Cutting planes from counting electrons and coupling spins: 7 electrons in 7 orbitals of the propargyl radical with its C2–C3 bond stretched to 2.65 Å

The propargyl radical (C₃H₃, SMILES C#C[CH2], with its heavy atoms numbered from the left), with its C2–C3 bond stretched from 1.35 to 2.65 Å. Bond lengths in Å: C1–C2 1.22; C3–H6 1.08. We keep 7 electrons in 7 localized ROHF/cc-pVDZ orbitals of the doublet, and freeze the other 14. Filled in the mean field: 1 = σ(C3–H6), 2 = σ(C2–C3), 3 = π(C1–C2). Half filled: 4 = p(C3). Empty: 5 = π*(C1–C2), 6 = σ*(C2–C3), 7 = σ*(C3–H6).

H = Σ h_pq E_pq + ½ Σ (pq|rs)(E_pq E_rs − δ_qr E_ps), where E_pq = a_p†a_q + b_p†b_q, and a and b annihilate up and down electrons. Our bounds are for this finite model, defined by these rounded integrals, with h_pq = h_qp, (pq|rs) = (qp|rs) = (rs|pq) and all others zero. Repulsion integrals under 10 were replaced by their mean field. All energies are in millihartree.
h11 = −2836, h22 = −2409, h33 = −1912, h44 = −2346, h55 = −1629, h66 = −2405, h77 = −1872, h12 = −19, h16 = 26, h17 = −227, h26 = 85, h27 = −3, h34 = −20, h35 = 249, h45 = −25, h67 = 111
(11|11) = 711, (11|22) = 286, (11|33) = 146, (11|44) = 503, (11|55) = 152, (11|66) = 416, (11|77) = 640, (22|22) = 473, (22|33) = 317, (22|44) = 312, (22|55) = 352, (22|66) = 433, (22|77) = 276, (33|33) = 475, (33|44) = 158, (33|55) = 480, (33|66) = 259, (33|77) = 144, (44|44) = 577, (44|55) = 166, (44|66) = 449, (44|77) = 468, (55|55) = 514, (55|66) = 285, (55|77) = 150, (66|66) = 513, (66|77) = 395, (77|77) = 636
(12|12) = 15, (14|14) = 54, (16|16) = 34, (17|17) = 149, (23|23) = 18, (24|24) = 11, (25|25) = 33, (26|26) = 150, (27|27) = 13, (35|35) = 134, (46|46) = 25, (47|47) = 28, (56|56) = 16, (67|67) = 25
(11|12) = −24, (11|16) = 17, (11|17) = 23, (11|26) = −120, (11|27) = 37, (11|34) = 10, (11|35) = −24, (11|45) = 12, (11|67) = 12, (22|12) = 20, (22|16) = −21, (22|17) = 45, (22|26) = 68, (22|27) = −17, (22|35) = −97, (22|67) = −17, (33|17) = 12, (33|26) = 100, (33|27) = −17, (33|34) = −12, (33|67) = −15, (44|17) = 108, (44|26) = −129, (44|34) = 12, (44|35) = −28, (44|45) = 15, (44|67) = 20, (55|17) = 13, (55|26) = 118, (55|27) = −20, (55|34) = −11, (55|67) = −17, (66|12) = 17, (66|16) = −17, (66|17) = 93, (66|26) = −46, (66|35) = −70, (77|12) = −23, (77|16) = 12, (77|17) = −17, (77|26) = −110, (77|27) = 38, (77|35) = −24, (77|45) = 11, (77|67) = 14
(12|16) = −20, (12|17) = 20, (12|67) = −12, (14|47) = 33, (16|67) = 23, (17|26) = −38, (17|27) = −14, (23|25) = −23, (23|36) = 11, (23|56) = −16, (24|46) = −16, (25|36) = −14, (25|56) = 23, (26|27) = −18, (26|35) = −44, (26|67) = −15, (36|56) = −10

How far can a lower bound on the energy E of the lowest doublet be raised by linear inequalities that can be derived by hand, with no new matrix conditions? The variational 2-RDM (two-electron reduced density matrix) lower bound, or bootstrap, is a semidefinite program. Its unknowns are the one- and two-body moments (expectation values), and it minimizes ⟨H⟩ under conditions that the true state meets. The moments that it finds, the minimizer, need not be those of any state. They can be taken real, and averaged over spin rotations and the changes of orbitals' signs that leave H unchanged. For an open shell, averaging over rotations makes the program smaller but the bound weaker. We start with the sum rules ⟨N⟩ = 7, ⟨E_pq N⟩ = 7⟨E_pq⟩ and ⟨S²⟩ = ¾, and with ⟨O†O⟩ ≥ 0 for every O that removes two electrons (the P condition), adds two (Q) or moves one (G). At each step we try several further conditions, and keep the cheapest that gains at least half as much as the best.

For orbital 1, say, α1 = a1†a1, β1 = b1†b1, α1′ = 1 − α1, n1 = E11, m1 = 2 − n1, q1 = n1 − 1, S1 is its spin, and z1, s1 and d1 project on zero, single and double occupation. A configuration lists the number of electrons in each orbital. The upper bound comes from a truncated configuration-interaction (CI) trial state, here CISDT (up to three electrons moved from 2221000), at −10281.986. Its main configurations, with their weights rounded down, are 2221000 84.9%, 2021020 6.0%, 2121010 3.9%, 2201200 2.1%, 2111110 0.97%, 0221002 0.55%. We build several such states with the help of full CI, which is affordable here, and pick one with a small error. Full CI also guides the search, by showing how much is left to gain. Numbers are computed in floating point unless they are called proved. Proved bounds are rounded outwards. Unproved energies and gains can be off by 1 in their last digit, as we round them so that they add up. Working uses the printed numbers, an expectation value given without working uses the unrounded moments, and a 0 may be a small number rounded.

Step 1. P, Q and G give −10305.394, which leaves a gap of 23.408. We show a few of the moments, rounded, in units of 10⁻³. We mostly pick ones that differ a lot from the trial state's, or that a test below depends on.
moment | meaning | trial state | minimizer
d5 | π*(C1–C2) doubly occupied | 23 | 40
m3 | holes in π(C1–C2) | 56 | 100
n6 | electrons in σ*(C2–C3) | 180 | 232
m2n5 | holes in σ(C2–C3) times electrons in π*(C1–C2) | 14 | 72
m3n5 | holes in π(C1–C2) times electrons in π*(C1–C2) | 101 | 161
m3q4 | holes in π(C1–C2) times excess electrons in p(C3) | 0 | 19
E62² | a pair from σ(C2–C3) to σ*(C2–C3) | −456 | −525
Against the trial state, the minimizer changes the terms of H that move no electrons by +27.88. Among the others, it saves most on moving a pair from σ(C2–C3) to σ*(C2–C3) (−10.49), then a pair from π(C1–C2) to π*(C1–C2) (−10.13), then a pair from σ(C3–H6) to σ*(C3–H6) (−6.06).

To find the numbered tests, we scan thousands of simple inequalities at the minimizer, and pick a few that it breaks, favouring short ones with a large estimated gain. For contrast, we sometimes add one that it meets.

(1) X = α2′ + α3′ − β5 takes integer values, so X(X − 1) ≥ 0.
⟨½X(X − 1)⟩ = ⟨β5 + α2′α3′ − α2′β5 − α3′β5⟩ = 41 + 4 − 19 − 40 = −14, which is impossible. The trial state gives 0.6.

(2) X = m3 − q4 − n5, or 3 less the electrons in π(C1–C2), p(C3) and π*(C1–C2), takes integer values, so X² ≥ X.
⟨X⟩ = ⟨m3 − q4 − n5⟩ = 100 − (−10) − 82 = 28
⟨X²⟩ = ⟨1 + m3 + n5 + 2 z3 − s4 + 2 d5 − 2 m3q4 − 2 m3n5 + 2 q4n5⟩ = 1000 + 100 + 82 + 2(37) − 988 + 2(40) − 2(19) − 2(161) + 2(10) = 8
⟨½X(X − 1)⟩ = ½(8) − ½(28) = −10, which is impossible. The trial state gives 0.9.

(3) W = S5·S6 − S2·S5 vanishes unless π*(C1–C2) has an unpaired electron. If only orbital 6 has one too, W ≥ −¾, and if only 2 has, W ≥ −¼. If both have, W is 0 in the quartet and ±½√3 in the doublets. So, rounding down, W ≥ −⅞ s5.
⟨⅞ s5 + S5·S6 − S2·S5⟩ = ⅞(3) + (−7) − 3 ≈ −7.4, which is impossible. The trial state gives 2.8. Mixing in 7.4/10.2 ≈ 73% of the trial state would repair it, so alone it can close at most that much of the gap.

A triangle inequality says that the probabilities of an occupation pattern on three spin orbitals and of its opposite have a nonnegative sum.
A condition's cost is its number of Lagrange multipliers: one for an equation or inequality, and r(r + 1)/2 for each spin block with r rows, which makes 3724 for P, Q and G. Its gain is the rise in the bound when we add it and solve again.
condition | cost | gain
(1) alone | 1 | 1.808
(2) alone | 1 | 0.282
(3) alone | 1 | 0.391
(2) for every choice of orbitals | 35 | 0.282
(1) for every choice of orbitals | 105 | 1.999
(3) for every choice of orbitals | 210 | 0.453
all triangle inequalities | 728 | 2.392
We keep (1) alone, and the gap falls to 21.600.

Step 2.
moment | meaning | trial state | minimizer
m2n5 | holes in σ(C2–C3) times electrons in π*(C1–C2) | 14 | 76
m3n5 | holes in π(C1–C2) times electrons in π*(C1–C2) | 101 | 158
q4n5 | excess electrons in p(C3) times electrons in π*(C1–C2) | 0 | 19
S4·S6 | spin correlation of p(C3) and σ*(C2–C3) | 4 | 25
E62² | a pair from σ(C2–C3) to σ*(C2–C3) | −456 | −526

(4) The spin of p(C3) can couple to σ*(C2–C3) only while that holds one electron, and S4·S6 is −¾ in a singlet and ¼ in a triplet. So S4·S6 ≤ ¼ s6.
⟨¼ s6 − S4·S6⟩ = ¼(46) − 25 = −13.5, which is impossible. The trial state gives 10.4. So alone it can close at most 13.5/23.9 ≈ 56% of the gap.

(5) Let F be the part of H on σ(C2–C3), p(C3) and σ*(C2–C3), with the mean field of electrons outside (2 in orbital 1, 2 in orbital 3), which makes h22 = −1236, h44 = −1078, h66 = −1089, h24 = 0, h26 = 54 and h46 = 0.
Diagonalizing it for each number of electrons and spin that can occur there, and rounding down to eighths, shows that F is at least: (0, 0) 0, (1, ½) −1253.75, (2, 0) −2123.25, (2, 1) −2042, (3, ½) −2507.375, (3, 3/2) −2395, (4, 0) −2411, (4, 1) −2421.5, (5, ½) −1907, (6, 0) −839.
With X = n2 + n4 + n6 − 3 and T = S2 + S4 + S6, it follows that F ≥ L = −2535.125 − 182 X + 221 X² + 37 T². This is a subsystem constraint.
As plain numbers, the minimizer has ⟨F⟩ = −2500.77, ⟨X⟩ = 0.0053, ⟨X²⟩ = 0.0176 and ⟨T²⟩ = 0.7929, so ⟨F − L⟩ = −2500.77 + 2535.125 + 182(0.0053) − 221(0.0176) − 37(0.7929) ≈ 2.09, so it holds. The trial state gives 4.4.

(6) An orbital that is empty or doubly occupied acts as a spin ½ (Anderson's pseudospin), which adding a pair flips. W = ¼[(n4 − 1)(n5 − 1) + (E45² + E54²)] is a product of the pseudospins of p(C3) and π*(C1–C2). It is ¼ or −¾ if neither is singly occupied, and otherwise 0. So W ≤ ¼(1 − s4).
⟨¼(1 − s4) − W⟩ = ⟨¼ + ¼ q4 − ¼ s4 − ¼ q4n5 − ½ E54²⟩ = 250 + ¼(−11) − ¼(988) − ¼(19) − ½(0) = −4.5, which is impossible. The trial state gives 0.

(7) X = α4 + β4 + α5 − α3′ − β3′ takes integer values, so X(X − 1) ≥ 0.
⟨½X(X − 1)⟩ = ⟨α3′ + β3′ + α3′β3′ − α3′α4 − β3′α4 − α3′β4 − β3′β4 − α3′α5 − β3′α5 + α4β4 + α4α5 + β4α5⟩ = 46 + 46 + 37 − 30 − 28 − 28 − 30 − 40 − 39 + 1 + 22 + 28 = −15, which is impossible. The trial state gives 0.3.

condition | cost | gain
(4) alone | 1 | 0.216
(6) alone | 1 | 0.069
(7) alone | 1 | 0.243
(4) for every choice of orbitals | 42 | 0.276
(6) for every choice of orbitals | 42 | 0.069
(7) for every choice of orbitals | 105 | 0.306
(3) for every choice of orbitals | 210 | 0.130
all triangle inequalities | 728 | 0.584
We keep (7) for every choice of orbitals, and the gap falls to 21.294.

Step 3. The unit is now 10⁻⁴.
moment | meaning | trial state | minimizer
d5 | π*(C1–C2) doubly occupied | 228 | 392
S2·S4 | spin correlation of σ(C2–C3) and p(C3) | −316 | −129
S3·S5 | spin correlation of π(C1–C2) and π*(C1–C2) | −7 | −22
S4·S6 | spin correlation of p(C3) and σ*(C2–C3) | 37 | 261
E62² | a pair from σ(C2–C3) to σ*(C2–C3) | −4555 | −5287

(8) The spin of π*(C1–C2) can't pair fully with π(C1–C2) and σ*(C2–C3) at once. They have spin j ≤ 1, and its product with a spin ½ is at least −(j + 1)/2. So S5·(S3 + S6) ≥ −s5.
⟨s5 + S3·S5 + S5·S6⟩ = 28 + (−22) + (−42) = −36, which is impossible. The trial state gives 35. So alone it can close at most 36/71 ≈ 51% of the gap.

(9) X = α5 + α6 + α7 − α1′ − β5 takes integer values, so X(X − 1) ≥ 0.
⟨½X(X − 1)⟩ = ⟨α1′ + β5 − α1′α5 + α1′β5 − α1′α6 − α1′α7 − α5β5 + α5α6 − β5α6 + α5α7 − β5α7 + α6α7⟩ = 140 + 406 − 11 + 8 − 63 − 133 − 392 + 130 − 157 + 36 − 36 + 46 = −26, which is impossible. The trial state gives 19.9. So alone it can close at most 26/45.9 ≈ 57% of the gap.

condition | cost | gain
(8) alone | 1 | 0.147
(9) alone | 1 | 0.144
(4) for every choice of orbitals | 42 | 0.442
(8) for every choice of orbitals | 105 | 0.229
all triangle inequalities | 728 | 0.323
We keep (4) for every choice of orbitals, and the gap falls to 20.852.

Step 4.
moment | meaning | trial state | minimizer
d5 | π*(C1–C2) doubly occupied | 228 | 396
m3 | holes in π(C1–C2) | 562 | 905
m3n6 | holes in π(C1–C2) times electrons in σ*(C2–C3) | 128 | 662
S5·S6 | spin correlation of π*(C1–C2) and σ*(C2–C3) | −69 | −58
E53² | a pair from π(C1–C2) to π*(C1–C2) | −2834 | −3571
Against the trial state, the minimizer changes the terms of H that move no electrons by +33.15. Among the others, it saves most on moving a pair from π(C1–C2) to π*(C1–C2) (−9.87), then a pair from σ(C2–C3) to σ*(C2–C3) (−8.11), then an electron from σ(C2–C3) to σ*(C2–C3) (−7.12).

(10) The spin of σ*(C2–C3) can couple to π*(C1–C2) only while that holds one electron. So S5·S6 ≥ −¾ s5.
⟨¾ s5 + S5·S6⟩ = ¾(26) + (−58) = −38.5, which is impossible. The trial state gives 14.6. So alone it can close at most 38.5/53.1 ≈ 73% of the gap.

(11) W = 2 S3·S5 + S5·S6 vanishes unless π*(C1–C2) has an unpaired electron. If only orbital 3 has one too, W ≥ −3/2, and if only 6 has, W ≥ −¾. If both have, W is ¾ in the quartet and −¾ ± ½√3 in the doublets. So, rounding down, W ≥ −(13/8) s5.
⟨(13/8) s5 + 2 S3·S5 + S5·S6⟩ = (13/8)(26) + 2(−22) + (−58) ≈ −60, which is impossible. The trial state gives 98. So alone it can close at most 60/158 ≈ 38% of the gap.

(12) The spin of π*(C1–C2) can't pair fully with π(C1–C2), σ*(C2–C3) and σ*(C3–H6) at once. They have spin j ≤ 3/2. So S5·(S3 + S6 + S7) ≥ −(5/4) s5.
⟨(5/4) s5 + S3·S5 + S5·S6 + S5·S7⟩ = (5/4)(26) + (−22) + (−58) + (−1) = −48.5, which is impossible. The trial state gives 63. So alone it can close at most 48.5/111.5 ≈ 43% of the gap.

condition | cost | gain
(10) alone | 1 | 0.135
(11) alone | 1 | 0.148
(12) alone | 1 | 0.130
(10) for every choice of orbitals | 42 | 0.140
(8) for every choice of orbitals | 105 | 0.222
(11) for every choice of orbitals | 210 | 0.229
all triangle inequalities | 728 | 0.303
We keep (8) for every choice of orbitals, and the gap falls to 20.630.

In one more step we solve with 4 conditions, but the one that we would keep narrows the gap by under 1%. We stop without it.

Erdahl's T1 condition is ⟨O†O + OO†⟩ ≥ 0 for any sum O of products of three annihilators. The three-body terms cancel. T2 is like T1, but for products of a creator followed by two annihilators. T2′ extends T2 by letting each of its two squares add its own single annihilators, on any of the same orbitals, to O.
These four additions cost 253, and close 12% of the gap. Leaving out each addition in turn would lose 0.362, 0.397, 0.435 and 0.222. For comparison, P, Q and G would leave 8.738 with all of T1 at a cost of 6958, or 5.589 with all of T2′ at a cost of 74781. On top of all of T2′, our inequalities would add next to nothing.

For the member of the multiplet with Sz = S, which S₊ annihilates, instead of the average over rotations, P, Q and G alone would cost 10675 and leave an energy gap of 15.560.

For the conditions that we kept, the Lagrange multipliers write H as a constant plus terms with nonnegative expectation values (a sum-of-squares certificate, too long to print). Rounding them and the trial state, checking in exact arithmetic and rounding the result outwards proves −10302.616 ≤ E ≤ −10281.985.
Evaluating the certificate in the trial state shows where the remaining gap is, rounded so as to add up: 2.969 in P, 3.754 in Q, 12.673 in G, 0.111 in (1), 0.062 in (7) for every choice of orbitals, 0.562 in (4) for every choice of orbitals and 0.499 in (8) for every choice of orbitals. Full CI gives −10287.170, so 5.184 of the gap is the trial state's own error.